A random-field ferromagnet on the square lattice, repeating every 36 sites

The infinite square lattice consists of the integer points (x, y), with metric R² = x² + y². Spins σ = ±1 have H = −Σ J σσ′ − Σ η σ, with bonds on the pairs at R² = 1. The couplings have periods (6,0) and (0,6). Counting x from 0 along each row, the rows y = 0 to 5 of a cell are abcdef, ghijkl, mnopqr, stuvwx, yzABCD, FGKLMN. Two letters name a bond, which may cross into the next cell. Unless listed, J = 1 and η = 0.

Sample 1: η = −1 on n, K; η = 1 on g, v, C; η = −2 on d, o; η = 2 on e; η = −3 on h, m, p, A, M; η = 3 on a, b, w; η = −4 on l, F; η = 4 on i, q, t, B.
Sample 2: η = −1 on a, e, v, x, A; η = 1 on f, q, w, B, G, K; η = −2 on d; η = 2 on F; η = −3 on b, L; η = 3 on i, o, t; η = −4 on c, l, C, M; η = 4 on m.
Sample 3: η = −1 on a, e, g, N; η = 1 on d, t; η = −2 on q; η = 2 on n, K; η = −3 on k, v, A; η = 3 on j, o, u; η = −4 on D; η = 4 on h, x.
Sample 4: η = −1 on i; η = 1 on a, C; η = −2 on f, F; η = 2 on b, d, l, q, G, K; η = −3 on t; η = 3 on m, r, w; η = −4 on s, D; η = 4 on o, M.

Bound each sample's ground-state energy per cell, E₀, over all configurations of the infinite lattice.

Per cell, E = −S + 2W, where S is the sum of the strengths |J| and |η|, and W is that sum over the broken (positive) terms. A path of bonds between opposite fields, written [a…b], must break a bond or an end's field. If such paths are weighted so that those through each term add to at most its strength, their total weight is at most W. Those tried here repeat no letter and have at most 6 terms.

Sample 1 has S = 131. Its shortest candidates have 3 terms ([AB], [CM], [aF], [bh], [de], [eM], [gh], [gl], [gm], [hi], [io], [nt], [pq], [pv]), and the best weights give W ≥ 12. Breaking aF, bh, de, eM, hi, io, nt, pq, pv, AB, CM, g in every cell (a single letter is a field) would pay for these, but gives [agm] no break. Allowing up to 4, 5 terms (62, 186 candidates) gives 25, 27.
The certificate puts weight 1 on [aF], [bh], [de], [eM], [gh], [hi], [io], [nt], [pv], [pq], [AB], [agm], [afl], [bGF], [bcK], [dci], [ijp], [lrq], [lkq], [mst], [out], [tzA], [BLM], [BCM], [mrxw], [AuvB], [CDyF]. So E₀ ≥ −131 + 2·27 = −77.
Setting σ = +1 only on q, v, w, B, C breaks kq, pq, pv, qr, uv, wx, AB, BL, CD, CM, a, b, e, g, i, t, so W = 27 and E₀ = −77. The shortest paths proved 44% of W.

Sample 2 has S = 122. Its shortest candidates have 3 terms ([AB], [AK], [BC], [BL], [KL], [aF], [af], [bG], [cK], [ci], [ef], [fl], [vB], [vw], [wC], [wx]), and the best weights give W ≥ 7. Breaking aF, bG, ci, f, w, B, K in every cell would pay for these, but gives [agm] no break. Allowing up to 4, 5, 6 terms (64, 195, 559 candidates) gives 16, 19, 20.
The certificate puts weight 1 on [aF], [bG], [ci], [cK], [fl], [wC], [BL], [bhi], [dji], [lrm], [lkq], [msx], [opv], [tzA], [FNM], [bagm], [lghno], [ouAKL], [tuvBC], [tsyDC]. So E₀ ≥ −122 + 2·20 = −82.
Setting σ = +1 only on i, m, n, o, t breaks ci, gm, hi, hn, ij, mr, ms, op, ou, st, tu, tz, f, q, w, B, F, G, K, so W = 20 and E₀ = −82. The shortest paths proved 35% of W.

Sample 3 has S = 114. Its shortest candidates have 3 terms ([AK], [de], [gh], [jk], [uA], [uv], [xD]), and the best weights give W ≥ 7. Breaking de, gh, jk, uv, uA, xD, AK in every cell would pay for these, but gives [abh] no break. Allowing up to 4, 5, 6 terms (29, 103, 361 candidates) gives 13, 17, 19.
The certificate puts weight 1 on [jk], [uA], [uv], [xD], [abh], [edj], [jpv], [opq], [qrx], [tzA], [dLBv], [gmsx], [xwCD], [hglfN], [keMLK], [klrmn], [oicKA], [utsyD], [DNFGK]. So E₀ ≥ −114 + 2·19 = −76.
Setting σ = +1 on the whole cell breaks a, e, g, k, q, v, A, D, N, so W = 19 and E₀ = −76. The shortest paths proved 37% of W.

Sample 4 has S = 119. Its shortest candidates have 3 terms ([CD], [FG], [aF], [af], [fl], [io], [ms]), and the best weights give W ≥ 6. Breaking fl, io, ms, CD, FG, a in every cell would pay for these, but gives [bhi] no break. Allowing up to 4, 5 terms (34, 123 candidates) gives 13, 15.
The certificate puts weight 1 on [io], [ms], [CD], [FG], [baf], [def], [mnt], [out], [rxs], [wxD], [DNM], [aFys], [lfNF], [tzAK], [DyzG]. So E₀ ≥ −119 + 2·15 = −89.
Setting σ = −1 only on s, t, x, y, z, D, F, N breaks aF, fN, ms, nt, rx, tu, wx, zA, zG, CD, FG, MN, f, i, so W = 15 and E₀ = −89. The shortest paths proved 40% of W.

All this took 0.2 s, with the cell's paths already listed.